The Hartree–Fock weight in trans-diazene, from energy moments

trans-Diazene, HNNH, is a chain H–N–N–H with dihedral angle τ (0° is cis), with its middle bond along z, lying in the yz plane when planar. It has N–H = 1.04 Å, N–N = 1.24 Å, ∠HNN = 107° and τ = 180°. Ĥ is the Coulomb Hamiltonian of 10 electrons (6 more are frozen) in 9 orbitals: 2bu² 3ag² 3bu² 1au² 4ag² of Hartree–Fock (RHF) in cc-pVDZ, and the 4 virtual combinations closest to the STO-3G space. Its rounded integrals define a finite-basis problem, not the continuum one. Energies are in mEh, with totals counted from E(RHF) = −110.007 Eh. The Fock levels are 2bu −928 (70% on N), 3ag −660 (73% on N), 3bu −640 (95% on N), 1au −510 (100% on N), 4ag −398 (87% on N), 1bg 214 (100% on N), 4bu 528 (65% on H), 5ag 601 (51% on H) and 5bu 821 (100% on N). Percentages are uncertified weights of orbitals on sets of like atoms and, below, of vectors in excitations i → a of the RHF determinant (only the largest are listed).

ψ is the lowest of 1402 ¹Ag states (in C₂h), with energy E₀. Bound w = |⟨Φ|ψ⟩|², for the RHF determinant Φ, from its Lanczos coefficients a_k (diagonal) and b_k, which encode its energy moments, and a sharp floor under the second level. Bounds are rounded outwards. Widths are taken from the printed bounds; other table entries, intermediate steps and diagnostics use unrounded values.

As exceptions, (V/D)², the share of the variance and the share of the slack come from the printed numbers.

The second ¹Ag level (86% 4ag² → 1bg²), rounded down, is β = 273. A verified Cholesky factorization of Ĥ − β plus a rank-one term proves that only ψ lies below it (this step needs the whole matrix, and is not timed below). So w is Φ's whole weight below 273. These are the heaviest excitations in ψ, each with the norm V and mean energy D of its part of ĤΦ, and the first-order weight (V/D)² (all uncertified):
excitation | coupling V | energy D | (V/D)² | weight in ψ
1au² → 1bg² | 173 | 736 | 0.055 | 0.031
3ag 1au → 1bg 5bu | 195 | 1637 | 0.014 | 0.0073
2bu 3ag → 4bu 5ag | 109 | 2335 | 0.0022 | 0.0032
3bu 4ag → 4bu 5ag | 70 | 1931 | 0.0013 | 0.0024
2bu 4ag → 4bu 5ag | 75 | 1974 | 0.0014 | 0.0023

Their V² make up 48% of the variance, b₁² = 434.29². With a₁ = 0, Cantelli's inequality gives w ≥ 273²/(273² + 434.29²) ≈ 0.283. Next, a₂ = 1877.49, so the Ritz values are 938.745 ∓ √(938.745² + 434.29²) = −95.59 and 1973.08. As E₀ is below the first, averaging (Ĥ − 1973.08)² in Φ gives w ≤ (434.29² + 1973.08²)/2068.67² ≈ 0.954 (Gauss). For the other side, the pivots of the Lanczos matrix minus β start from d₁ = −273, with d₂ = 1877.49 − 273 + 434.29²/273 = 2295.4. Closing the chain with a* = β + b₂²/d₂ = 273 + 823.81²/2295.4 = 568.7 makes β an eigenvalue, with the levels −167.8, 273 and 2341 (Gauss–Radau) and the lowest eigenvector (1, −0.3864, 0.4322). No spectrum with these moments has less weight below β (Chebyshev–Markov–Stieltjes), so w ≥ 1/(1 + 0.3864² + 0.4322²) ≈ 0.748.

Repeating this for 10 steps (17 ms to find a_k and b_k), the lowest levels also enclose E₀ (Lehmann, Ritz). The last column uses the uncertified w = 0.92470:
k | a_k | b_k | d_k | a* | E₀ ≥ | E₀ ≤ | w ≥ | w ≤ | width/(1 − w)
1 | 0 | 434 | −273 | −418 | −690.9 | 0 | 0.283 | 1 | 9.5
2 | 1877 | 824 | 2295 | 569 | −167.9 | −95.5 | 0.748 | 0.954 | 2.7
3 | 2837 | 1376 | 2268 | 1108 | −123.8 | −107.5 | 0.875 | 0.939 | 0.85
4 | 3165 | 1625 | 2057 | 1557 | −116.1 | −110.8 | 0.905 | 0.931 | 0.35
5 | 3885 | 1815 | 2328 | 1688 | −113.9 | −111.9 | 0.916 | 0.928 | 0.16
6 | 4439 | 2117 | 2751 | 1903 | −113.02 | −112.34 | 0.9213 | 0.9258 | 0.060
7 | 4699 | 1790 | 2796 | 1419 | −112.69 | −112.48 | 0.9235 | 0.9251 | 0.021
8 | 4297 | 1835 | 2878 | 1443 | −112.575 | −112.515 | 0.92436 | 0.92485 | 0.0065
9 | 3957 | 1872 | 2513 | 1667 | −112.547 | −112.527 | 0.92459 | 0.92478 | 0.0025
10 | 3877 | 1843 | 2211 | 1809 | −112.5385 | −112.5313 | 0.924669 | 0.924740 | 0.00094

At k = 3, 78% of the slack is in the lower bound, whose spectrum puts 0.078 at 273. The true second level has 0.00032, and the heaviest excited levels have 0.017 at 622 (80% 1au² → 1bg²), 0.0026 at 784 (44% 3bu² → 1bg²) and 0.0046 at 1168 (18% 3ag 1au → 1bg 5bu), uncertified. Lowering β to 80 or −35 would leave w ≥ 0.749 or 0.359. Knowing E₀ = −112.54 would give Eckart's w ≥ 273/385.54 ≈ 0.708, and Gordon's w ≤ 1/(1 + (112.54/434.29)²) ≈ 0.938, and then [0.897, 0.929] at k = 2, [0.9175, 0.9259] at k = 3 and [0.9222, 0.9251] at k = 4.

Varying N–N, with new orbitals each time:
N–N | b₁ | a₂ | b₂ | β | w ≥ (Cantelli) | w at k = 2 | w later | heaviest excitation
1.10 Å | 420 | 2033 | 880 | 360 | 0.423 | [0.816, 0.963] | [0.9387, 0.9409] at k = 6 | 2.0% 1au² → 1bg²
1.24 Å | 434 | 1877 | 824 | 273 | 0.283 | [0.748, 0.954] | [0.9213, 0.9258] at k = 6 | 3.1% 1au² → 1bg²
1.40 Å | 457 | 1736 | 812 | 195 | 0.154 | [0.639, 0.943] | [0.8955, 0.8995] at k = 7 | 4.6% 1au² → 1bg²
1.50 Å | 472 | 1661 | 819 | 154 | 0.096 | [0.560, 0.935] | [0.8754, 0.8783] at k = 8 | 5.8% 1au² → 1bg²

So w falls at each step from 1.10 Å to 1.50 Å.